The head of the 1 ← 0 band of ¹³³Cs⁸¹Br

For the ¹Σ⁺ state of ¹³³Cs⁸¹Br, let ρ = r/(3.139 Å) > 0 be the scaled bond length and z = 1 − 1/ρ. At rotational quantum number J, in cm⁻¹,

H_J = 0.03402(−d²/dρ² + J(J + 1)/ρ²) + V, V = 147700z² − 208000z³ − 85000z⁴ + 5000z⁵ + 11000000z⁶.

The constant B = 0.03402 belongs to the reduced mass 50.295 u. V was fitted to CCSD(T)/def2-TZVPP energies from 2.87 to 3.50 Å (rms error 0.3 cm⁻¹ about its unrounded minimum) and made to keep a single well outside that range; the rounded numbers define H_J.

Its eigenvalues are E(v, J), v = 0, 1, …. The R branch has lines R(J) = E(1, J + 1) − E(0, J). Find a J at which they stop rising and turn back, and prove it. All claims are about this model, not about experiment.

Bounds, including derived ones, are rounded outwards (lower ones down, upper ones up). Widths come from the rounded bounds, not all of which are printed.

An uncertified grid solution has rotational constants B₀ = 0.0339610 and B₁ = 0.0338427. With m = J + 1 the lines are then near 140.98 + 0.0678037m − 0.0001183m², highest at J ≈ 285.6. The centrifugal term −4Dm³, with D = 0.03402²/147700 = 7.84×10⁻⁹, moves this to 258.7, and the grid's own lines peak at J = 254. A proof needs opposite signs for

R(254) − R(253) = E(1, 255) − E(1, 254) − E(0, 254) + E(0, 253),
R(255) − R(254) = E(1, 256) − E(1, 255) − E(0, 255) + E(0, 254).

Upper bounds alone decide neither. Sharp lower bounds up to v = 1 need a rough one on v = 2. Sturm's theorem gives V ≥ 115600(z + 0.0026)² − 4 on z < 1. This Kratzer potential has the exact levels 115600·1.0026²·(1 − g/n²) − 4, with g = 115600/0.03402 = 3398001.18 and n = v + ½ + √(g + (J + ½)²). Hence E(2, 253) ≥ 2458.6 (n = 1863.215837), E(2, 254) ≥ 2475.2 (n = 1863.352339), E(2, 255) ≥ 2492 (n = 1863.489367) and E(2, 256) ≥ 2508.8 (n = 1863.626924).

At J = 255, the 2 functions ρ^(2025.1 + k) exp(−1990ρ), k = 0, 1, have Ritz values θ = 2254.106, 2387.311, rounded up. The residuals (H − θᵢ)φᵢ of the Ritz vectors have the Gram matrix

G ≈ [3.672, −0.9498; −0.9498, 14.28].

The distances to 2492 are d = 237.9, 104.7. Lehmann's lower bounds are the eigenvalues of the matrix form of Temple's formula,

θᵢδᵢⱼ − Gᵢⱼ/√(dᵢdⱼ) ≈ [2254.090, 0.006; 0.006, 2387.174],

namely E(0, 255) ≥ 2254.089 and E(1, 255) ≥ 2387.173.

The table's first two rows take their upper bounds from ρ^2025.1 to ρ^2026.1, times exp(−1990ρ), and each later row adds one power at either end. Widths of enclosures are relative to 2B = 0.06804, the spacing of lines near the band's origin. Bounds that are not printed are kept to 7 decimals. Lehmann's times leave out optimizing the Kratzer potential and the exponents.

lower bounds | width of E(0, 255) | width of E(1, 255) | R(254) − R(253) | R(255) − R(254) | time
Kratzer | 9620% | 25600% | [−24, 24] | [−24, 24] | 200 ms
Lehmann, 2 functions | 25% | 203% | [−0.16, 0.16] | [−0.16, 0.16] | 20 ms
Lehmann, 4 functions | 0.12% | 198% | [−0.14, 0.14] | [−0.14, 0.14] | 20 ms
Lehmann, 6 functions | 0.0087% | 0.14% | [0.00003, 0.00024] | [−0.00027, −0.00006] | 30 ms
Lehmann, 8 functions | 0.00015% | 0.0010% | [0.0001342, 0.0001357] | [−0.0001661, −0.0001642] | 40 ms
Lehmann, 10 functions | 0.00015% | 0.00015% | [0.0001349, 0.0001353] | [−0.0001653, −0.0001649] | 40 ms

Both signs are first decided with 6 functions. The last row gives

J | E(0, J) | E(1, J + 1) | R(J)
253 | [2220.5690795, 2220.5690796] | [2370.5419106, 2370.5419107] | [149.9728310, 149.9728312]
254 | [2237.3017534, 2237.3017535] | [2387.2747196, 2387.2747197] | [149.9729661, 149.9729663]
255 | [2254.0961452, 2254.0961453] | [2404.0689463, 2404.0689464] | [149.9728010, 149.9728012]

So the R branch of ¹³³Cs⁸¹Br turns back at J = 254, about 8.99 cm⁻¹ above the band's origin. The rigid estimate 285.6 is 32 lines too late, and the corrected one, 258.7, is 5 lines too late.

Gaps and ratios use the printed bounds unless stated. Intermediate decimals and uncertified values are each rounded from full precision, but the formula for the lines and both estimates of J use the printed constants.